Squares of differential operators for a position-dependent mass

(a) On the line, with p = −i d/dx, let H = px²p + p² + x⁴ − (1/2)x². Enclose E₀, the infimum of ⟨H⟩.
(b) As in (a), with H = px²p + p² + x⁴ − 3x².
(c) As in (a), with H = px²p + p² + x⁴ − 4x².

Bounds are rounded outwards (lower ones down, upper ones up). Gaps and percentages come from the rounded numbers as printed.

(a) H is real, so take ψ real. Products are reduced by parts: ∫fψψ′ = −½∫f′ψ².

The squares
  ‖x²ψ − (1/2)ψ‖² = ⟨x⁴ − x² + 1/4⟩
  ‖xψ′‖² = ⟨px²p⟩
  ‖ψ′ + (7/10)xψ‖² = ⟨p² + (49/100)x² − 7/10⟩
  (1/100)‖xψ‖² = ⟨(1/100)x²⟩
add up to ⟨H − 9/20⟩, so E₀ ≥ 9/20 = 0.45.

Mixing xψ′ into the squares does better:
  ‖x²ψ + xψ′ + (1/8)ψ‖² = ⟨px²p + x⁴ − (11/4)x² − 7/64⟩
  ‖ψ′ + (3/2)xψ‖² = ⟨p² + (9/4)x² − 3/2⟩
These add up to ⟨H − 103/64⟩, so E₀ ≥ 103/64 > 1.609.

The state e^(−2x²/3) has ⟨px²p⟩ = 3/4, ⟨p²⟩ = 2/3, ⟨x⁴⟩ = 27/64 and ⟨x²⟩ = 3/8, so E₀ ≤ 3/4 + 2/3 + 27/64 − 3/16 = 317/192 < 1.652.

So 1.609 ≤ E₀ ≤ 1.652, a gap of 3.6% of the height above the least value of H's Weyl symbol (1.20). Numerically (uncertified) E₀ ≈ 1.6398. On the same scale the lower bounds 0.450 and 1.609 miss it by 99% and 2.6%, and the upper by 1.0%.

(b) The squares
  ‖x²ψ − (13/8)ψ‖² = ⟨x⁴ − (13/4)x² + 169/64⟩
  ‖xψ′‖² = ⟨px²p⟩
  ‖ψ′ + (1/2)xψ‖² = ⟨p² + (1/4)x² − 1/2⟩
add up to ⟨H + 137/64⟩, so E₀ ≥ −137/64 > −2.141.

Mixing xψ′ into the squares does better:
  ‖x²ψ + xψ′ − (1/8)ψ‖² = ⟨px²p + x⁴ − (13/4)x² + 9/64⟩
  ‖ψ′ + (1/2)xψ‖² = ⟨p² + (1/4)x² − 1/2⟩
These add up to ⟨H − 23/64⟩, so E₀ ≥ 23/64 > 0.359.

The state e^(−3x²/8) has ⟨px²p⟩ = 3/4, ⟨p²⟩ = 3/8, ⟨x⁴⟩ = 4/3 and ⟨x²⟩ = 2/3, so E₀ ≤ 3/4 + 3/8 + 4/3 − 2 = 11/24 < 0.459.

So 0.359 ≤ E₀ ≤ 0.459, a gap of 4.6% of the height above the least value of H's Weyl symbol (2.18). Numerically (uncertified) E₀ ≈ 0.4286. On the same scale the lower bounds −2.141 and 0.359 miss it by 118% and 3.2%, and the upper by 1.4%.

(c) The squares
  ‖x²ψ − (41/20)ψ‖² = ⟨x⁴ − (41/10)x² + 1681/400⟩
  ‖xψ′‖² = ⟨px²p⟩
  ‖ψ′ + (1/4)xψ‖² = ⟨p² + (1/16)x² − 1/4⟩
  (3/80)‖xψ‖² = ⟨(3/80)x²⟩
add up to ⟨H + 1581/400⟩, so E₀ ≥ −1581/400 > −3.953.

Mixing xψ′ into the squares does better:
  ‖x²ψ + xψ′ − (3/5)ψ‖² = ⟨px²p + x⁴ − (21/5)x² + 24/25⟩
  ‖ψ′ + (2/5)xψ‖² = ⟨p² + (4/25)x² − 2/5⟩
  (1/25)‖xψ‖² = ⟨(1/25)x²⟩
These add up to ⟨H + 14/25⟩, so E₀ ≥ −14/25 = −0.56.

The state e^(−x²/3) has ⟨px²p⟩ = 3/4, ⟨p²⟩ = 1/3, ⟨x⁴⟩ = 27/16 and ⟨x²⟩ = 3/4, so E₀ ≤ 3/4 + 1/3 + 27/16 − 3 = −11/48 < −0.229.

The state (1 + 3x²/4)e^(−5x²/8) has ⟨px²p⟩ = 777/748, ⟨p²⟩ = 515/1496, ⟨x⁴⟩ = 156/85 and ⟨x²⟩ = 166/187, so E₀ ≤ 777/748 + 515/1496 + 156/85 − 664/187 = −2487/7480 < −0.332.

So −0.560 ≤ E₀ ≤ −0.332, a gap of 7.2% of the height above the least value of H's Weyl symbol (3.16). Numerically (uncertified) E₀ ≈ −0.3436. On the same scale the lower bounds −3.953 and −0.560 miss it by 114% and 6.8%, and the upper bounds −0.229 and −0.332 by 3.6% and 0.37%.